A particle in a polyomino of 14 squares with three partitions

· · · A ·
B C D E ·
F G H I ·
J K L M N

A to N are unit squares. Walls of zero thickness stand between C and G, between H and L and between L and M. Bound the lowest eigenvalue λ of the continuum −∇² in the lettered region, with ψ = 0 on its walls. How much does λ rise when one square is removed?

Bounds, including those on each rise, are rounded outwards (lower ones down, upper ones up). Gaps and rises come from the printed bounds.

Enlarging the region lowers λ, so the enclosing 5×4 box gives λ ≥ π²(1/25 + 1/16) ≥ 1.011. Rounding it into a disc of the same area 14 also lowers it (Faber–Krahn), so λ ≥ 2.4048²π/14 ≥ 1.297. Along a wall-to-wall chord of length ℓ, the kinetic energy is at least π²/ℓ² per unit probability. Summed over the axis-parallel chords through a point, 1/ℓ² is 1/16 + 1/16 = 1/8 in E and I; 1/16 + 1/9 = 25/144 in B and F; 1/9 + 1/9 = 2/9 in J; 1/16 + 1/4 = 5/16 in D, G, H and M; 1/9 + 1/4 = 13/36 in K; 1/16 + 1 = 17/16 in A and C; and no less in L and N. So λ ≥ π²/8 ≥ 1.233.

The inscribed 2×2 rectangle DEHI gives λ ≤ π²/2 ≤ 4.935. A better trial state mixes the normalized ground states of four rectangles, each extended by zero: u₁ on DEHI (2×2, level 4.935), u₂ on AEIM (1×4, level 10.49), u₃ on BCDE (4×1, level 10.49) and u₄ on FGHI (4×1, level 10.49). Where they overlap, (∫uᵢuⱼ, ∫∇uᵢ·∇uⱼ) is (0.509, 1.58) for u₁u₂; (0.360, 1.12) for u₁u₃ and u₁u₄; (0.139, 0.172) for u₂u₃ and u₂u₄. These are rounded to the safe side, and ψ = 10u₁ + 2u₂ + u₃ + u₄ has ∫ψ² ≥ 141.872 and ∫|∇ψ|² ≤ 665.816, so λ ≤ 4.694.

Hersch's method gives each shared edge its own number p, and adds p∫ψ² over that edge to the energy on one side and −p∫ψ² on the other, which changes nothing in total. Each square then separates into intervals with these Robin coefficients at their ends (∞ at walls), and λ is at least the lowest square's level. The table gives each interval's two coefficients and its ground state, with rounded constants and coordinates measured within the square, and adds up the exact levels, each rounded down.

square | x ends: ground state | y ends: ground state | level ≥
A | (∞, ∞): sin(πx) | (−2.5, ∞): sinh(2.46(1−y)) | 9.86 − 6.08 = 3.78
B | (∞, 1.7): sin(2.22x) | (−1.4, ∞): sinh(1.14(1−y)) | 4.94 − 1.31 = 3.63
C | (−1.7, −2.4): cosh(2.55x − 0.80) | (∞, ∞): sin(πy) | −6.51 + 9.86 = 3.35
D | (2.4, 0.3): sin(1.30x + 0.50) | (−0.4, ∞): sin(1.26(1−y)) | 1.69 + 1.59 = 3.28
E | (−0.3, ∞): sin(1.35(1−x)) | (0.1, 2.5): sin(1.20(1−y) + 0.45) | 1.82 + 1.45 = 3.27
F | (∞, −0.1): sin(1.50x) | (0.1, 1.4): cos(1.03y − 0.097) | 2.26 + 1.06 = 3.32
G | (0.1, −0.1): exp(0.1x) | (0.5, ∞): sin(1.84(1−y)) | −0.01 + 3.37 = 3.36
H | (0.1, 0): cos(0.311(1−x)) | (∞, 0.4): sin(1.79y) | 0.09 + 3.20 = 3.29
I | (0, ∞): cos(πx/2) | (1.6, −0.1): sin(0.935y + 0.53) | 2.46 + 0.87 = 3.33
J | (∞, −0.6): sin(1.05x) | (∞, −0.1): sin(1.50y) | 1.10 + 2.26 = 3.36
K | (0.6, 2.5): sin(1.44(1−x) + 0.52) | (∞, −0.5): sin(1.17y) | 2.07 + 1.35 = 3.42
L | (−2.5, ∞): sinh(2.46(1−x)) | (∞, ∞): sin(πy) | −6.08 + 9.86 = 3.78
M | (∞, 2.5): sin(2.38x) | (∞, −1.6): sinh(1.43y) | 5.66 − 2.04 = 3.62
N | (−2.5, ∞): sinh(2.46(1−x)) | (∞, ∞): sin(πy) | −6.08 + 9.86 = 3.78

Hence λ ≥ 3.27, set by E. Subdividing tightens this. Each row below uses the optimal p on its grid for the lower bound, and Rayleigh–Ritz with piecewise biquadratic functions for the upper one. Graded parts grow as 1:3:5:… from both ends.

parts per side | numbers p | functions | lower | upper | gap/upper | time
1 | 16 | 32 | 3.34 | 4.12 | 19% | 7 ms
2 equal | 88 | 176 | 3.59 | 4.02 | 11% | 20 ms
4 equal | 400 | 800 | 3.75 | 3.98 | 5.8% | 40 ms
8 equal | 1696 | 3392 | 3.84 | 3.96 | 3.0% | 0.1 s
8 graded | 1696 | 3392 | 3.887 | 3.938 | 1.3% | 0.2 s
16 graded | 6976 | 13952 | 3.917 | 3.934 | 0.43% | 0.8 s

The certificate's 3.27 closes 75% of the gap between Faber–Krahn's 1.297 and the upper bound 3.934.

Removing a square can only raise λ. The same method encloses the new level, here for seven of the squares, favouring the well-occupied ones, beside the (uncertified) probability that each held before. Rises are measured from [3.917, 3.934].

removed | probability | lower | upper | rise
D | 17% | 4.191 | 4.211 | 6.5% to 7.6%
E, which cuts off A | 13% | 4.156 | 4.179 | 5.6% to 6.7%
H | 20% | 4.448 | 4.461 | 13% to 14%
I, which cuts off MN | 14% | 4.164 | 4.186 | 5.8% to 6.9%
J | 5.3% | 4.033 | 4.054 | 2.5% to 3.5%
K, which cuts off L | 8.7% | 4.061 | 4.080 | 3.2% to 4.2%
M, which cuts off N | 0.5% | 3.993 | 4.019 | 1.4% to 2.7%